Freezing one spin at a time: a lower bound for an 11-site piece of the triangular lattice in the Hubbard model

The sites, with one orbital each, lie on a triangular grid:

   1   2   3
 4   5   6   7
           8   9  10
                11

The 18 nearest-neighbour bonds are 1–2–3, 4–5–…–11, 1–4, 1–5, 2–5, 2–6, 3–6, 3–7, 6–8, 7–9 and 9–11. The Hamiltonian is H = −t Σ hᵢⱼ + U Σ nᵢ↑nᵢ↓, where hᵢⱼ = Σσ (c†ᵢσ cⱼσ + h.c.) hops along a bond. Here t = 1 and U = 4, so energies are in units of t.

We bound E₀, the lowest energy of this finite lattice model with six electrons, from below using only 11×11 matrices.

Bounds are rounded outwards (lower ones down, upper ones up), unless marked “about”. Gaps and percentages come from the printed numbers.

The one-electron levels are −3.644, −2.562, −1.684, −0.595, 0.276, 0.560, 1, 1.211, 1.411, 1.928 and 2.098, so six free electrons close a shell below a gap of 1.089. Minimizing the one-body part and the interaction separately gives about −15.78. From above, the best determinant found gives −12.430 and a Lanczos vector of spin 0 over 27,225 determinants gives E₀ ≤ −13.434, a correlation energy of 1.004.

Every multiplet has a state with three electrons of each spin. Write H = H↑ + H↓, where H↑ has the up spins' one-body terms and half of the interaction. The down electrons don't move in H↑ (a Falicov–Kimball model), so its minimum is found by freezing them on three sites, raising those by 2, and filling the lowest three levels. H↓ has the same minimum. There are 165 patterns, in 129 symmetry classes, and all were bounded in interval arithmetic in <0.01 s. These are the lowest eight and the highest two. A bond is cut if just one of its ends holds a frozen electron.

frozen on | equivalent patterns | bonds cut | moving electrons there | energy ≥
{3, 4, 8} | 1 | 8 | 0.28 | −7.0380
{2, 3, 4} | 1 | 7 | 0.29 | −7.0129
{1, 3, 4} | 1 | 6 | 0.25 | −6.9975
{2, 3, 8} | 1 | 8 | 0.31 | −6.9928
{2, 4, 8} | 1 | 9 | 0.31 | −6.9906
{4, 8, 10} | 2 | 7 | 0.29 | −6.9687
{3, 4, 10} | 2 | 7 | 0.28 | −6.9590
{3, 4, 5} | 1 | 7 | 0.30 | −6.9392
{1, 5, 9} | 1 | 9 | 0.51 | −6.4378
{6, 7, 9} | 1 | 9 | 0.53 | −6.4364

With {3, 4, 8} frozen, the filled levels are −3.313, −2.366 and −1.359, and the next is 0.078. Before rounding, the filled levels add up to the table's first energy, so E₀ ≥ 2×(−7.0380) = −14.0760. That closes 73% of the distance from −15.78 to the upper bound and leaves 64% of the correlation energy.

Nothing yet makes the frozen and the moving electrons share one density, as the two spins do at Sᶻ = 0 in any multiplet. Adding Σ wᵢ(nᵢ↑ − nᵢ↓) to H↑ and subtracting it from H↓ leaves H unchanged, and keeps the halves mirror images. A moving electron now pays wᵢ and a frozen one −wᵢ. The table gives mean densities per spin and site for the pattern above, each rounded on its own, and tuned values of w, with w₁ = 0.

equivalent sites | frozen | moving | trial state | w
1 | 0 | 0.33 | 0.29 | 0
2 | 0 | 0.26 | 0.24 | −0.06
3 | 1 | 0.10 | 0.23 | −0.14
4 | 1 | 0.07 | 0.24 | −0.15
5 | 0 | 0.32 | 0.29 | 0.03
6 | 0 | 0.36 | 0.28 | 0.03
7 | 0 | 0.40 | 0.28 | 0
8 | 1 | 0.11 | 0.22 | −0.14
9 | 0 | 0.37 | 0.34 | 0.08
10, 11 | 0 | 0.33 | 0.30 | −0.07

lowest patterns now | bonds cut | filled levels' sum ≥ | Σw over the pattern | energy ≥
{2, 3, 9} | 9 | −6.9131 | −0.12 | −6.7931
{1, 3, 4} | 6 | −7.0812 | −0.29 | −6.7912
{1, 2, 3} | 6 | −6.9911 | −0.2 | −6.7911
{5, 7, 8} | 9 | −6.8981 | −0.11 | −6.7881
{2, 8, 9} | 9 | −6.9070 | −0.12 | −6.7870
{5, 10, 11} | 6 | −6.8954 | −0.11 | −6.7854

So E₀ ≥ 2×(−6.7931) = −13.5862, and the gap shrinks by 76%, to 15% of the correlation energy. For other U and electron numbers N the same steps give:

U | N | a lowest pattern at w = 0 | bonds cut | E₀ ≥ | with tuned w | E₀ ≤ (determinant)
−4 | 6 | {1, 6, 9} | 12 | −21.410 | −21.022 | −19.304
0.5 | 6 | {3, 4, 8} | 8 | −15.484 | −15.392 | −15.356
2 | 6 | {3, 4, 8} | 8 | −14.762 | −14.426 | −14.097
8 | 6 | {1, 3, 4} | 6 | −13.326 | −12.740 | −9.872
16 | 6 | {1, 3, 4} | 6 | −12.789 | −12.178 | −8.041
4 | 2 | {10} | 2 | −7.271 | −6.947 | −6.770
4 | 4 | {10, 11} | 2 | −12.070 | −11.443 | −10.834
4 | 8 | {3, 5, 8, 10} | 12 | −13.323 | −13.228 | −11.423
4 | 10 | {1, 5, 6, 9, 10} | 12 | −11.018 | −10.567 | −8.201
4 | 12 | {1, 2, 5, 6, 7, 9} | 10 | −6.511 | −5.990 | −3.469